Bosons with attraction between neighbours on the Kekulé honeycomb lattice at filling 1/2

Each site of the infinite Kekulé honeycomb lattice (disjoint hexagons, joined by link bonds) holds any number of bosons, n = b†b. A site has 2 hexagon bonds and 1 link bond.
H = −Σ_hexagon K_ij − ¼ Σ_link K_ij − (2/3) Σ_hexagon n_i n_j − (1/6) Σ_link n_i n_j + Σ u_i, with K_ij = b_i†b_j + h.c. and u = 6n(n − 1).
Bound e, the lowest energy per site at mean density ⟨n⟩ = 1/2.

Bounds and percentage ranges are rounded outwards (lower ends down, upper ends up), and the tail's coefficients down. Gaps and other percentages come from the printed numbers.

Anderson's bound writes H as a sum of overlapping cluster Hamiltonians h, each at least its lowest level. A chemical potential handles the density: replacing u by v = u + n shifts e by 0.5. Each h conserves N = Σ n, so small N can be diagonalized (levels at or near the minimum are rounded down, to certified floors). For the tail of large N, h is bounded by a sum of one-site floors, since ±K_ij ≤ n_i + n_j, and 2n_i n_j ≤ n_i² + n_j².
A hexagon bond has h = −K₁₂ − (2/3)n₁n₂ + (4/9)(v₁ + v₂). On |1, 1⟩, |2, 0⟩ (symmetrized) it is [2/9, −2; −2, 56/9]. For N = 0…2 the lowest levels are 0, −0.5556, −0.383. For whole n the floor is (7/3)n² − (29/9)n ≥ 3n − 35/9 on each end, so h ≥ 3N − 70/9, which is at least 1.2222 from N = 3 on.
A link bond has 1/4 times the h of a hexagon bond.
So e ≥ −0.5 − 0.5556 + 1/2 × (−0.1389) ≥ −1.126.

For the star of bonds around a site, let h be 0.53u + 0.72n at the centre, plus the mean of 0.43u + 0.69n − K − (2/3)n n_centre over its 2 hexagon neighbours, plus 0.04u + 0.11n − 0.125K − (1/12)n n_centre for its link neighbour. For N = 0…6 the lowest levels are 0, −0.217, −0.224, −0.133, 0.215, 0.758, 1.744. For whole n the floor is 2.805n² − 3.585n ≥ n − 1.78 on the centre, (337/300)n² − 1.445n ≥ n − 793/600 on each of 2 tips and (119/600)n² − 0.255n ≥ n − 1.98 on one tip, so h ≥ N − 6.4034, which is at least 0.5966 from N = 7 on. The stars add up to H with u replaced by u + 1.52n, so e ≥ −0.76 − 0.224 ≥ −0.984.

Trial states bound e from above. The best Gutzwiller product of one-site states that was found has probabilities P(0), P(1), … ≈ 0.509, 0.482, 0.009, <0.001, … with |⟨b⟩| = 0.59. From its unrounded amplitudes, on-site energy 0.1078, neighbours' interaction −0.1875 and hopping −0.7801 give e ≤ −0.859. Products of clusters of 2 sites, holding 1/2 of the hexagon bonds, give −0.878. Those of 4 sites, holding 2/3 of the hexagon bonds and 1/6 of the link bonds, give −0.887.

In the table, a cluster's bonds first have equal weights within a class, each with its share of its ends. Then each u, n, K_ij and n_i n_j gets its own weight. The chemical potential is optimized for every entry. Sectors up to the listed N are certified one by one, on symmetric states, which hold the lowest level by Perron–Frobenius. A double star is a bond and every bond that touches it. Gaps from the reweighted bounds to −0.887 are relative to T = 0.817, the size of the hopping energy in the cluster product.
clusters | sites | N ≤ | states in the largest sector | e ≥ (equal) | e ≥ (reweighted) | gap | seconds
bonds | 2, 2 | 24 | 13 | −1.126 | −1.126 | 29% | 0.2
stars | 4 | 6 | 50 | −0.985 | −0.984 | 12% | 0.1
double stars | 6, 6 | 9 | 1001 | −0.964 | −0.955 | 8.3% | 1
hexagons | 6, 6 | 9 | 335 | −0.967 | −0.958 | 8.7% | 0.7

Once averaged over the lattice's symmetries, a state has the same ⟨n⟩, ⟨u⟩ and ⟨K⟩ throughout each class, and reweighting exploits that. The optimum of the equally weighted double stars has these uncertified averages (leaving out a cluster whose bonds' best weights are nearly 0, where any missing share lies):
part | averages | its best share of the class's u or K
α: 2 sites of degree 3 | ⟨n⟩ = 0.50, ⟨u⟩ = 0.083 | 0.74
β: 2 sites of degree 1 | ⟨n⟩ = 0.51, ⟨u⟩ = 0.071 | 0.20
γ: 2 sites of degree 1 | ⟨n⟩ = 0.49, ⟨u⟩ = 0.075 | 0.05
1 hexagon bond α–α | ⟨K⟩ = 0.76 | 0.53
2 hexagon bonds α–β | ⟨K⟩ = 0.85 | 0.47
2 link bonds α–γ | ⟨K⟩ = 0.74 | 0.99
After reweighting, ⟨u⟩ = 0.080 on sites, ⟨K⟩ = 0.82 on hexagon bonds and ⟨K⟩ = 0.70 on link bonds. Leaving the weights of n, of u or of the bonds unoptimized gives −0.958, −0.960 or −0.964. With all weights free, also making equivalent sites agree on every P(n) up to n = 4 adds nothing visible. Thus −0.955 ≤ e ≤ −0.887, and the Gutzwiller bound is too high by 3.4% to 12% of T.

With the hopping scaled by s, using reweighted double stars:
s | e ≥ | Gutzwiller e ≤ | its largest |⟨b⟩|
1/4 | −0.389 | −0.334 | 0.52
1/2 | −0.522 | −0.496 | 0.55
3/4 | −0.733 | −0.671 | 0.57
5/4 | −1.184 | −1.060 | 0.61
3/2 | −1.421 | −1.272 | 0.62
2 | −1.909 | −1.722 | 0.64
As e is concave in s, the true hopping energy at s = 1 is at least (−1.909 + 0.887)/1 = −1.022 and at most (−0.887 + 0.522)/0.5 = −0.73.